Do the charges −1, −1.1 and 1.05 bind at masses 1, 2/3 and 1?

In the 3D continuum (ħ = 1), three particles with masses 1, 2/3 and 1 and charges −1, −1.1 and 1.05 have
H = p₁²/2 + 3p₂²/4 + p₃²/2 + 1.1/r₁₂ − 1.05/r₁₃ − 1.155/r₂₃.
E is the bottom of the spectrum at zero total momentum, with no exchange symmetry imposed.

Final and intermediate bounds are rounded outwards (lower ones down, upper ones up), with their coefficients rounded in the safe direction. Percentages come from the printed numbers.

1. The threshold. The atom 13 has reduced mass 1/2 and energy −0.275625 and the atom 23 has reduced mass 0.4 and energy −0.266805, so binding means E < −0.275625. Far away, particle 2 feels −0.055/r, which guarantees some binding but not how much.

2. One exponential. Any state's mean energy bounds E from above. Put r₁₂ = x + y, r₁₃ = x + z, r₂₃ = y + z, with volume r₁₂r₁₃r₂₃ dx dy dz. For the weight exp(−αx − βy − γz), let Π = αβγ. In units of 1/Π³, the overlap (the integral of 1) is 2(α + β + γ)(αβ + αγ + βγ) − 4Π, and the integral of 1/r₁₂ is 2α²β² + (α + β + γ)Π. By parts, ψ = e^(−F) has ⟨p²⟩ = ⟨∇²F⟩/2. Between two exponentials with exponents a, b and a′, b′ at a particle, its p² gives (a + b)(a′ + b′) − (ab′ + a′b)(1 − cos θ), with θ the angle there, and the integral of 1 − cos θ₁ is 4α²(β + γ). Take ψ = exp(−11r₁₃/2 − r₂₃/2).
ψ² has (α, β, γ) = (11, 1, 12), Π = 132 and overlap 2·24·155 − 4·132 = 6912. 1/r₁₂ gives 2·11² + 3168 = 3410, 1/r₁₃ gives 2·132² + 3168 = 38016 and 1/r₂₃ gives 2·12² + 3168 = 3456.
Then p₁² gives (11/2)·38016 = 209088, p₂² gives (1/2)·3456 = 1728 and p₃² gives (11/2)·38016 + (1/2)·3456 = 210816. The kinetic energy is (1/2)·209088 + (3/4)·1728 + (1/2)·210816 = 211248 and the net attraction is −1.1·3410 + 1.05·38016 + 1.155·3456 = 40157.48.
Multiplying the exponents by λ gives ⟨H⟩ ≤ 30.5625λ² − 5.80982λ. At λ ≈ 0.09505, E ≤ −5.80982²/(4·30.5625) ≤ −0.27610. That is 0.17% below −0.275625.

3. Two exponentials. Take ψ = φ + 0.8χ, with φ = exp(−9r₁₃ − 2r₂₃) and χ = exp(r₁₂ − 4r₁₃ − 9r₂₃).
φ² has (α, β, γ) = (18, 4, 22), Π = 1584 and overlap 2·44·556 − 4·1584 = 42592. 1/r₁₂ gives 2·72² + 69696 = 80064, 1/r₁₃ gives 2·396² + 69696 = 383328 and 1/r₂₃ gives 2·88² + 69696 = 85184.
Then p₁² gives 9·383328 = 3449952, p₂² gives 2·85184 = 170368 and p₃² gives 9·383328 + 2·85184 = 3620320. The kinetic energy is (1/2)·3449952 + (3/4)·170368 + (1/2)·3620320 = 3662912 and the net attraction is −1.1·80064 + 1.05·383328 + 1.155·85184 = 412811.52.
φχ has (α, β, γ) = (12, 10, 24), Π = 2880 and overlap 2·46·648 − 4·2880 = 48096. 1/r₁₂ gives 2·120² + 132480 = 161280, 1/r₁₃ gives 2·288² + 132480 = 298368 and 1/r₂₃ gives 2·240² + 132480 = 247680. The three 1 − cos θ give 19584, 14400 and 50688.
Then p₁² gives 27·48096 + 9·19584 = 1474848, p₂² gives 16·48096 + 2·14400 = 798336 and p₃² gives 143·48096 − 89·50688 = 2366496. The kinetic energy is (1/2)·1474848 + (3/4)·798336 + (1/2)·2366496 = 2519424 and the net attraction is −1.1·161280 + 1.05·298368 + 1.155·247680 = 421948.8.
χ² has (α, β, γ) = (6, 16, 26), Π = 2496 and overlap 2·48·668 − 4·2496 = 54144. 1/r₁₂ gives 2·96² + 119808 = 138240, 1/r₁₃ gives 2·156² + 119808 = 168480 and 1/r₂₃ gives 2·416² + 119808 = 465920.
Then p₁² gives −138240 + 4·168480 = 535680, p₂² gives −138240 + 9·465920 = 4055040 and p₃² gives 4·168480 + 9·465920 = 4867200. The kinetic energy is (1/2)·535680 + (3/4)·4055040 + (1/2)·4867200 = 5742720 and the net attraction is −1.1·138240 + 1.05·168480 + 1.155·465920 = 562977.6.
Relative to φ², the other two have the weights 1.6·(11/20)³ = 0.2662 and 0.64·(33/52)³ ≈ 0.16357305. The sums are about 64251.65 for the norm, 5272937 for the kinetic energy and 617222.3 for the attraction.
Multiplying the exponents by λ gives ⟨H⟩ ≤ 82.0670λ² − 9.60632λ. At λ ≈ 0.05853, E ≤ −9.60632²/(4·82.0670) ≤ −0.28111.

Result: E ≤ −0.28111. The system is bound by at least 0.28111 − 0.275625 ≥ 0.00548, or about 2.0% of the atom's binding energy. A large basis gives −0.28586 (uncertified), so the proof finds about 54% of the binding.
Step 3's state has ⟨1/r₁₂⟩ ≤ 0.133, ⟨1/r₁₃⟩ ≈ 0.447 and ⟨1/r₂₃⟩ ≈ 0.207. So it stays below −0.275625 while the coefficient of 1/r₁₂ is under 1.1 + 0.00548/0.133 ≥ 1.141.

Second case. Three particles with masses 1, 2/3 and 1 and charges −1, −0.95 and 1.1 have
H = p₁²/2 + 3p₂²/4 + p₃²/2 + 0.95/r₁₂ − 1.1/r₁₃ − 1.045/r₂₃.

1. The threshold. The atom 13 has reduced mass 1/2 and energy −0.3025 and the atom 23 has reduced mass 0.4 and energy −0.218405, so binding means E < −0.3025. Far away, particle 2 feels −0.095/r, which guarantees some binding but not how much.

2. One exponential. Take ψ = exp(−4r₁₃ − r₂₃/2).
ψ² has (α, β, γ) = (8, 1, 9), Π = 72 and overlap 2·18·89 − 4·72 = 2916. 1/r₁₂ gives 2·8² + 1296 = 1424, 1/r₁₃ gives 2·72² + 1296 = 11664 and 1/r₂₃ gives 2·9² + 1296 = 1458.
Then p₁² gives 4·11664 = 46656, p₂² gives (1/2)·1458 = 729 and p₃² gives 4·11664 + (1/2)·1458 = 47385. The kinetic energy is (1/2)·46656 + (3/4)·729 + (1/2)·47385 = 190269/4 and the net attraction is −0.95·1424 + 1.1·11664 + 1.045·1458 = 13001.21.
Multiplying the exponents by λ gives ⟨H⟩ ≤ 16.3125λ² − 4.45857λ. At λ ≈ 0.1367, E ≤ −4.45857²/(4·16.3125) ≤ −0.30465. That is 0.71% below −0.3025.

3. Two exponentials. Take ψ = φ + 0.8χ, with φ = exp(r₁₂ − 5r₁₃ − 6r₂₃) and χ = exp(−7r₁₃ − r₂₃).
φ² has (α, β, γ) = (8, 10, 22), Π = 1760 and overlap 2·40·476 − 4·1760 = 31040. 1/r₁₂ gives 2·80² + 70400 = 83200, 1/r₁₃ gives 2·176² + 70400 = 132352 and 1/r₂₃ gives 2·220² + 70400 = 167200.
Then p₁² gives −83200 + 5·132352 = 578560, p₂² gives −83200 + 6·167200 = 920000 and p₃² gives 5·132352 + 6·167200 = 1664960. The kinetic energy is (1/2)·578560 + (3/4)·920000 + (1/2)·1664960 = 1811760 and the net attraction is −0.95·83200 + 1.1·132352 + 1.045·167200 = 241271.2.
φχ has (α, β, γ) = (11, 6, 19), Π = 1254 and overlap 2·36·389 − 4·1254 = 22992. 1/r₁₂ gives 2·66² + 45144 = 53856, 1/r₁₃ gives 2·209² + 45144 = 132506 and 1/r₂₃ gives 2·114² + 45144 = 71136. The three 1 − cos θ give 12100, 4320 and 24548.
Then p₁² gives 28·22992 + 7·12100 = 728476, p₂² gives 5·22992 + 4320 = 119280 and p₃² gives 88·22992 − 47·24548 = 869540. The kinetic energy is (1/2)·728476 + (3/4)·119280 + (1/2)·869540 = 888468 and the net attraction is −0.95·53856 + 1.1·132506 + 1.045·71136 = 168930.52.
χ² has (α, β, γ) = (14, 2, 16), Π = 448 and overlap 2·32·284 − 4·448 = 16384. 1/r₁₂ gives 2·28² + 14336 = 15904, 1/r₁₃ gives 2·224² + 14336 = 114688 and 1/r₂₃ gives 2·32² + 14336 = 16384.
Then p₁² gives 7·114688 = 802816, p₂² gives 16384 and p₃² gives 7·114688 + 16384 = 819200. The kinetic energy is (1/2)·802816 + (3/4)·16384 + (1/2)·819200 = 823296 and the net attraction is −0.95·15904 + 1.1·114688 + 1.045·16384 = 128169.28.
Relative to φ², the other two have the weights 1.6·(80/57)³ ≈ 4.4234933 and 0.64·(55/14)³ ≈ 38.804665. The sums are about 768520.6 for the norm, 37689620 for the kinetic energy and 5962100 for the attraction.
Multiplying the exponents by λ gives ⟨H⟩ ≤ 49.0418λ² − 7.75789λ. At λ ≈ 0.07909, E ≤ −7.75789²/(4·49.0418) ≤ −0.30680.

Result: E ≤ −0.30680. The system is bound by at least 0.30680 − 0.3025 = 0.0043, or about 1.4% of the atom's binding energy. A large basis gives −0.30906 (uncertified), so the proof finds about 66% of the binding.
Step 3's state has ⟨1/r₁₂⟩ ≤ 0.0966, ⟨1/r₁₃⟩ ≈ 0.532 and ⟨1/r₂₃⟩ ≈ 0.115. So it stays below −0.3025 while the coefficient of 1/r₁₂ is under 0.95 + 0.0043/0.0966 ≥ 0.994.